Gap of an XYZ ferromagnet at its factorizing field on the pyrochlore lattice

Spins ½ sit on the pyrochlore lattice (each site has 6 neighbours). H sums a term h over the bonds: P + (1/2)Q, where P projects on |↑↑⟩ − 2|↓↓⟩ and Q on the singlet. Bound the least nonzero level Δ in the limit of large tori.

All bounds are rounded outwards (lower ones down, upper ones up). The percentage width comes from the printed bounds.

In Pauli matrices, h = 3/8 − (13/40)XX′ + (3/40)YY′ + (1/8)ZZ′ − (3/20)(Z + Z′). The two uniform products of |↑⟩ ± (√2/2)|↓⟩ have zero energy, and overlap by 1/3 per site.

Upper bounds. Call one ground state's spin 0 and the orthogonal spin 1. Then h gives 01 the energy 13/20 and 11 the energy 1/5, with amplitude 3/20 for 01 ↔ 10 and −√2/5 for 01 ↔ 11. Waves of a few flips become orthogonal to both ground states on large tori. One flip spread evenly over all sites costs 6 × 4/5 = 24/5. The normalized uniform waves of one flip and two on bonds have the matrix [[24/5,−2√6/5], [−2√6/5,73/10]], whose lowest level gives Δ ≤ 4.47. The best one-flip Bloch wave found gives Δ ≤ 3.61. Bloch waves of all configurations within 1, 2 moves of one flip (16, 96 per cell, 0.06 s) give 3.51, 3.50, and 96.3% of the best one's weight is on single flips. Allowing up to 4 moves gains nothing in the first 3 digits.

Lower bounds come from H² ≥ γH. In H², products of disjoint bonds are ≥ 0, and adjacent ones obey {h,h′} ≥ −c(h + h′), with c set by the worse parity sector of three spins:
on ↓↑↑, ↑↓↑, ↑↑↓, ↓↓↓: h + h′ = [[9,−5,0,−8], [−5,10,−5,0], [0,−5,9,−8], [−8,0,−8,32]]/20, {h,h′} = [[40,−45,89,−168], [−45,50,−45,80], [89,−45,40,−168], [−168,80,−168,512]]/400, c = 49/180
Also (1/2)h ≤ h² ≤ h. So each bond is left with γ = 1/2 − 10 × 49/180 ≈ −2.2, which proves nothing.

Knabe's argument squares the star of bonds at each site, which counts each adjacent pair once and each h² twice. The star of 6 has gap ≥ 0.583. Then each bond is left with γ = 0.583 + 0.583 − 1, and Δ ≥ 0.166.
The triangles of bonds have gap 19/20. Square each instead, correct the count of h², and pay c for the adjacent pairs left over. Then each bond is left with γ = 2 × 0.95 − 1 − 6 × 49/180 ≈ −0.73, which proves nothing.

A semidefinite program instead splits H² − γH, sharing out its nearby products and each P and Q among clusters so that every cluster's operator is ≥ 0:
clusters added | shapes so far | unknown weights | Δ ≥ | seconds
three connected sites | 2 | 4 | fails (≈ −0.19) | 0.02
a site with its neighbours and all their mutual bonds | 3 | 15 | 1.19 | 0.3
loops of 3 and 6 sites | 4 | 20 | 1.29 | 0.3
all connected sets of 4 | 8 | 46 | 1.29 | 0.4
all connected sets of 5 | 18 | 164 | 1.80 | 0.9
two loops with a common bond, up to 7 sites | 19 | 190 | 2.69 | 1
Without the products of disjoint bonds, the last row would give 1.05.

So 2.69 ≤ Δ ≤ 3.50, a width of 23% of the upper bound.